Necessary and sufficient conditions for the tail 1/r⁴ with interior 2 − r to bind

In the continuum in three dimensions, H = −∇² − g v(r) (ħ = 1, mass ½), with v(r) = 2 − r for r < 1 and v(r) = 1/r⁴ beyond. For angular momenta ℓ = 0, 1, 4, 5, 6, 7 and 15, bound the coupling at which the first bound state appears.

Bounds and their coefficients are rounded outwards (lower bounds down, sufficient couplings up). The table of lower bounds and the errors come from the printed numbers.

With t = ln r and λ = ℓ + ½, a sector binds exactly when some w(t), which stands for √r times the radial function, has ∫(w′² + λ²w²) dt < g∫q w² dt, where q = r²v. Hölder's inequality and the sharp Sobolev inequality on the line then require g^p I(p) ≥ C(2λ)^(2p−1), with I(p) = ∫q^p dt and C = p^p Γ(p)²/((p − 1)^(p−1) Γ(2p)) (Glaser–Martin–Grosse–Thirring). p = 1 is Bargmann's condition.

I(1) = ∫₀¹ [2r − r²] dr + ∫₁^∞ dr/r³ = 1 − 1/3 + 1/2 = 7/6 ≈ 1.16667, so g ≥ 12λ/7
I(5/4) ≈ 0.949928, so g ≥ 2.6866λ^(6/5)
I(3/2) ≈ 0.803297, so g ≥ 2.9552λ^(4/3)
I(2) = ∫₀¹ [4r³ − 4r⁴ + r⁵] dr + ∫₁^∞ dr/r⁵ = 1 − 4/5 + 1/6 + 1/4 = 37/60 ≈ 0.616667, so g ≥ 2.9408λ^(3/2)
I(3) = ∫₀¹ [8r⁵ − 12r⁶ + 6r⁷ − r⁸] dr + ∫₁^∞ dr/r⁷ = 4/3 − 12/7 + 3/4 − 1/9 + 1/6 = 107/252 ≈ 0.424603, so g ≥ 2.5691λ^(5/3)
I(4) = ∫₀¹ [16r⁷ − 32r⁸ + 24r⁹ − 8r¹⁰ + r¹¹] dr + ∫₁^∞ dr/r⁹ = 2 − 32/9 + 12/5 − 8/11 + 1/12 + 1/8 = 1289/3960 ≈ 0.325505, so g ≥ 2.2716λ^(7/4)
I(6) = ∫₀¹ [64r¹¹ − 192r¹² + 240r¹³ − 160r¹⁴ + 60r¹⁵ − 12r¹⁶ + r¹⁷] dr + ∫₁^∞ dr/r¹³ = 16/3 − 192/13 + 120/7 − 32/3 + 15/4 − 12/17 + 1/18 + 1/12 = 3109/13923 ≈ 0.223300, so g ≥ 1.9155λ^(11/6)
p → ∞ is Hardy's bound. q peaks at r = 1, and q ≤ 1 gives g ≥ λ².

The resulting lower bounds on g are:
ℓ | p = 1 | 5/4 | 3/2 | 2 | 3 | 4 | 6 | ∞
0 | 0.857 | 1.169 | 1.172 | 1.03 | 0.809 | 0.675 | 0.537 | 0.250
1 | 2.57 | 4.37 | 5.07 | 5.402 | 5.04 | 4.61 | 4.02 | 2.25
4 | 7.71 | 16.3 | 21.9 | 28.0 | 31.51 | 31.58 | 30.1 | 20.2
5 | 9.42 | 20.7 | 28.6 | 37.9 | 44.0 | 44.87 | 43.6 | 30.2
6 | 11.1 | 25.3 | 35.8 | 48.7 | 58.1 | 60.10 | 59.2 | 42.2
7 | 12.8 | 30.1 | 43.3 | 60.4 | 73.8 | 77.21 | 77.0 | 56.2
15 | 26.5 | 72.0 | 114 | 179 | 247 | 275 | 291.4 | 240

As v never rises, the s wave also needs √g ∫√v dr ≥ π/2 (Calogero–Cohn), and ∫√v dr ≈ 2.21895 gives g ≥ 0.50. Martin's s-wave condition is g² ∫v dr ∫r²v dr ≥ 1. Here ∫v dr = 2 − 1/2 + 1/3 = 11/6 ≈ 1.83333 and ∫r²v dr = 2/3 − 1/4 + 1 = 17/12 ≈ 1.41667, so g ≥ 0.62.

Any trial w gives a sufficient coupling, the left side's integral over the right's. Calogero's has a kink at r = R, and the Sobolev optimizers are smooth.
ℓ = 0: √min(r/R, R/r) with R = 0.93 gives 1/0.75289, or 1.33. √sech(ln(r/0.9)) gives (3π/8)/0.983894, or 1.1974.
ℓ = 1: min(r/R, R/r)^(3/2) with R = 0.95 gives 3/0.43585, or 6.89. sech(3 ln(r/0.92)/2) gives 4/0.735568, or 5.4380.
ℓ = 4: min(r/R, R/r)^(9/2) with R = 0.97 gives 9/0.19034, or 47.3. sech²(9 ln(r/0.94)/4) gives (72/5)/0.449750, or 32.02.
ℓ = 5: min(r/R, R/r)^(11/2) with R = 0.98 gives 11/0.16004, or 68.8. sech³(11 ln(r/0.94)/6) gives (704/35)/0.445105, or 45.190.
ℓ = 6: min(r/R, R/r)^(13/2) with R = 0.98 gives 13/0.13808, or 94.2. sech³(13 ln(r/0.95)/6) gives (832/35)/0.392194, or 60.612.
ℓ = 7: min(r/R, R/r)^(15/2) with R = 0.98 gives 15/0.12139, or 123.6. sech³(5 ln(r/0.95)/2) gives (192/7)/0.350246, or 78.32.
ℓ = 15: min(r/R, R/r)^(31/2) with R = 0.99 gives 31/0.061642, or 503. sech⁸(31 ln(r/0.96)/16) gives (1015808/12155)/0.282932, or 295.38.

A validated node count gives the true thresholds, and relative errors are measured from the middle of its interval. The table has them for the better upper bound and for the best finite p above. Its last columns share out the latter's loss, unless that is negligible, between the two inequalities, in the true state (uncertified).
ℓ | between | upper bound's error | p | its error | Hölder's share | Sobolev's
0 | 1.18962 and 1.18963 | 0.65% | 3/2 | 1.5% | 71% | 29%
1 | 5.43252 and 5.43253 | 0.10% | 2 | 0.56% | 85% | 15%
4 | 31.900 and 31.901 | 0.37% | 4 | 1.0% | 74% | 26%
5 | 45.1292 and 45.1293 | 0.13% | 4 | 0.57% | 82% | 18%
6 | 60.5188 and 60.5189 | 0.15% | 4 | 0.69% | 81% | 19%
7 | 78.053 and 78.054 | 0.34% | 4 | 1.1% | 76% | 24%
15 | 294.441 and 294.442 | 0.32% | 6 | 1.0% | 74% | 26%